Frustrating spins 2 on an edge-capped tetrahedron

All 5 sites have spin s = 2. H = Σ J Sᵢ·Sⱼ over 8 bonds:
J = 1 on 1–4, 1–5, 2–4, 2–5, 3–4
J = x on 1–2, 1–3, 2–3
As x rises from 0, bound the first point x* at which the ground state's total spin changes.

Bounds are rounded outwards (lower ones down, upper ones up), and the intercepts and slopes of the states' lines are rounded up. Percentages come from the printed bounds.

Write H = A + xB. For x ≤ 0, Lieb–Mattis applies to the sublattices {1,2,3} and {4,5}, of spins 3×2 = 6 and 2×2 = 4, so S = 2. Let E be the lowest energy with S = 2, and F that of the other 10 sectors. Certified diagonalization (<0.1 s) gives, at x = 0:
S | multiplets | energy ≥ | slope ⟨B⟩ ≤
0 | 16 | −19.083 | 0.623
1 | 45 | −21.406 | 5.379
2 | 65 | −23.702 | 11.559
3 | 70 | −21.565 | 11.310
4 | 64 | −18.563 | 11.193
5 | 51 | −14.633 | 11.206
The 5 sectors left out have energy ≥ −9.730.

Split B into solvable pieces, with S(…) summing spins:
  0.5 S(1,2,3)² ≥ 0
Subtract the squares' s(s+1) terms, 1.5×6 = 9. So B ≥ −9. By Weyl, F ≥ −21.565 − 9x while E's state at x = 0 gives E ≤ −23.701 + 11.559x, so x* ≥ 2.136/20.559 ≥ 0.103.

E and F are concave, so they lie above their chords and below their states' lines ⟨A⟩ + x⟨B⟩. The spin holds while one of E's lines is under F's chords, and has changed once one of F's lines is under E's chords. A coarse scan first finds the spin changed at x = 0.5, so start there.
x = 0.5: E ≥ −18.514 with line −21.428 + 5.829x, and F ≥ −19.215 (S = 1) with line −20.161 + 1.896x.
  −23.701 + 11.559x minus F's chord is −2.136 at 0 and 1.2935 at 0.5, so x* ≥ 0.5×2.136/3.4295 ≥ 0.31.
  −20.161 + 1.896x minus E's chord is 3.541 at 0 and −0.699 at 0.5, so x* ≤ 0.5×3.541/4.24 ≤ 0.42.
x = 0.35: E ≥ −19.808 with line −23.38 + 10.21x, and F ≥ −19.685 (S = 1) with line −21.108 + 4.07x.
  [0, 0.35] is safe: at worst, at 0.35, −19.806 < −19.685.
  −23.38 + 10.21x minus F's chord is −0.1215 at 0.35 and 0.94 at 0.5, so x* ≥ 0.35 + 0.15×0.1215/1.0615 ≥ 0.367.
  −21.108 + 4.07x minus E's chord is 0.1245 at 0.35 and −0.559 at 0.5, so x* ≤ 0.35 + 0.15×0.1245/0.6835 ≤ 0.378.
x = 0.38: E ≥ −19.5066 with line −23.2359 + 9.8144x, and F ≥ −19.5667 (S = 1) with line −21.002 + 3.7773x.
  −23.2359 + 9.8144x minus F's chord is −0.11586 at 0.35 and 0.060272 at 0.38, so x* ≥ 0.35 + 0.03×0.11586/0.176132 ≥ 0.3697.
  −21.002 + 3.7773x minus E's chord is 0.128055 at 0.35 and −0.060026 at 0.38, so x* ≤ 0.35 + 0.03×0.128055/0.188081 ≤ 0.3705.

So 0.3697 ≤ x* ≤ 0.3705. The width is 0.22% of the lower end, and Weyl's bound reached 28% of that end. To first order in x, S = 1 would cross at (−21.406 + 23.702)/(11.559 − 5.379) ≈ 0.372. Classical spins start to cant near 0.333. Further diagonalization finds a ground state with S = 1 at x = 0.372 and 0.5; S = 1 or 2 (tied to rounding) at x = 1; S = 2 at x = 1.5 and 2; S = 3 at x = 3 and 5; S = 1 at x = 10.